Two spinless fermions in a row of four wells, in one dimension

Two spinless fermions (ħ = m = 1) move in the continuum on the whole line, in the potential v(x) = −3 exp(−(x + 4.5)²) − 4 exp(−(x + 1.5)²) − 3 exp(−(x − 1.5)²) − 3 exp(−(x − 4.5)²). They have the softened dipolar repulsion w(r) = 1/(r² + 0.5625)^(3/2). E is the lowest level, and E′ the second level.

Bounds, including those on v, orbital energies and Onsager's cost, are rounded outwards (lower ones down, upper ones up). Gaps come from the printed numbers.

Cutting the line at ±9 with Neumann conditions can only lower E, and v ≥ −0.001 outside. With one or two particles out there, their repulsion dropped and the rest bounded as below, the energy is at least −2.791 − 0.001 = −2.792 or −2 × 0.001 = −0.002. So a lower bound for |x| < 9 holds on the whole line, up to −2.792.

Inside the cuts, orbitals 1 to 5 have energies of at least −2.7905, −2.0238, −1.9776, −1.9364, −0.9185. Dropping w gives E ≥ −2.7905 − 2.0238 = −4.8143.

Onsager: w is positive definite, so the two particles with countercharges 0.2, 0.6, 0.2 and 0.2 at −4.5, −1.5, 1.5 and 4.5 have energy ≥ 0, self-terms included. In place of their repulsion, v gains 0.2w(|x + 4.5|) + 0.6w(|x + 1.5|) + 0.2w(|x − 1.5|) + 0.2w(|x − 4.5|), at a cost of ½(2 + 0.2² + 0.6² + 0.2² + 0.2²)w(0) + 0.28w(3) + 0.16w(6) + 0.04w(9) ≤ 2.950. The new levels inside the cuts give E ≥ −1.830 − 1.690 − 2.950 = −6.470, worse than dropping w.

A preliminary trial state gives E ≤ −4.78. Bazley's inequality w ≥ P[P(w + c)⁻¹P]⁻¹P − c holds for any projection P and shift c > 0. If P keeps the orbital products with energy under the cutoff −4.78 + c, all others stay at or above −4.78, and a finite matrix gives the bound. For the orbitals (1,2) alone, ⟨w⟩ ≈ 0.037 − 0.004 ≈ 0.033 would become 1/1.372 − 0.7 ≈ 0.029 at c = 0.7. The cutoff −4.08 keeps (1,2), (1,3) and (1,4), where 1/(w + 0.7) ≈ [[1.372, −0.009, 0.041], [−0.009, 1.335, −0.006], [0.041, −0.006, 1.380]]. From unrounded entries and orbital energies, H becomes [[−4.7844, 0.0046, −0.0217], [0.0046, −4.7188, 0.0033], [−0.0217, 0.0033, −4.7014]], which gives −4.791. The best trial state's main configurations in the first eight orbitals have these uncertified weights.
orbitals | energy | in that matrix's lowest state | in the best trial state
(1,2) | −2.7905 − 2.0238 = −4.8143 | 0.9374 | 0.9299
(1,4) | −2.7905 − 1.9364 = −4.7269 | 0.0571 | 0.0637
(1,3) | −2.7905 − 1.9776 = −4.7681 | 0.0054 | 0.0059
(1,5) | −2.7905 − 0.9185 = −3.7090 | left out | 0.0002
all others | – | 0.0001 | 0.0003

Rayleigh–Ritz with walls at ±9 gives upper bounds, and gaps are relative to w's effect, 0.0250.
c | cutoff | Neumann states | lower | upper | gap | time
0.7 | −4.08 | 3 | −4.7901 | −4.7885 | 6.4% | 20 ms
2 | −2.78 | 13 | −4.78941 | −4.78911 | 1.2% | 30 ms
5 | 0.22 | 71 | −4.789286 | −4.789236 | 0.20% | 30 ms
10 | 5.22 | 203 | −4.7892740 | −4.7892680 | 0.024% | 60 ms
Neumann cuts at ±5 give −5.145 inside and −5.128 outside, and walls there give −4.731. Neumann cuts at ±7 give −4.790 inside and −2.797 outside, and walls there give −4.788. Altogether −4.7892740 ≤ E ≤ −4.7892680.

The same method encloses the other states.
state | bound without w (inside the cuts) | main orbitals and weight | lower | upper | minus E
second level | −4.7681 | (1,3), 98% | −4.7156481 | −4.7156454 | [0.0736199, 0.0736286]
third level | −4.7269 | (1,4), 93% | −4.693814 | −4.693799 | [0.0954540, 0.0954750]

Other repulsions give:
w | E | E′ − E
0.1/(r² + 0.5625)^(3/2) | [−4.81094, −4.81093] | [0.04848, 0.04850]
0.25/(r² + 0.5625)^(3/2) | [−4.80649, −4.80648] | [0.05213, 0.05215]
0.5/(r² + 0.5625)^(3/2) | [−4.79990, −4.79989] | [0.05875, 0.05877]
1.5/(r² + 0.5625)^(3/2) | [−4.78117, −4.78115] | [0.08996, 0.09000]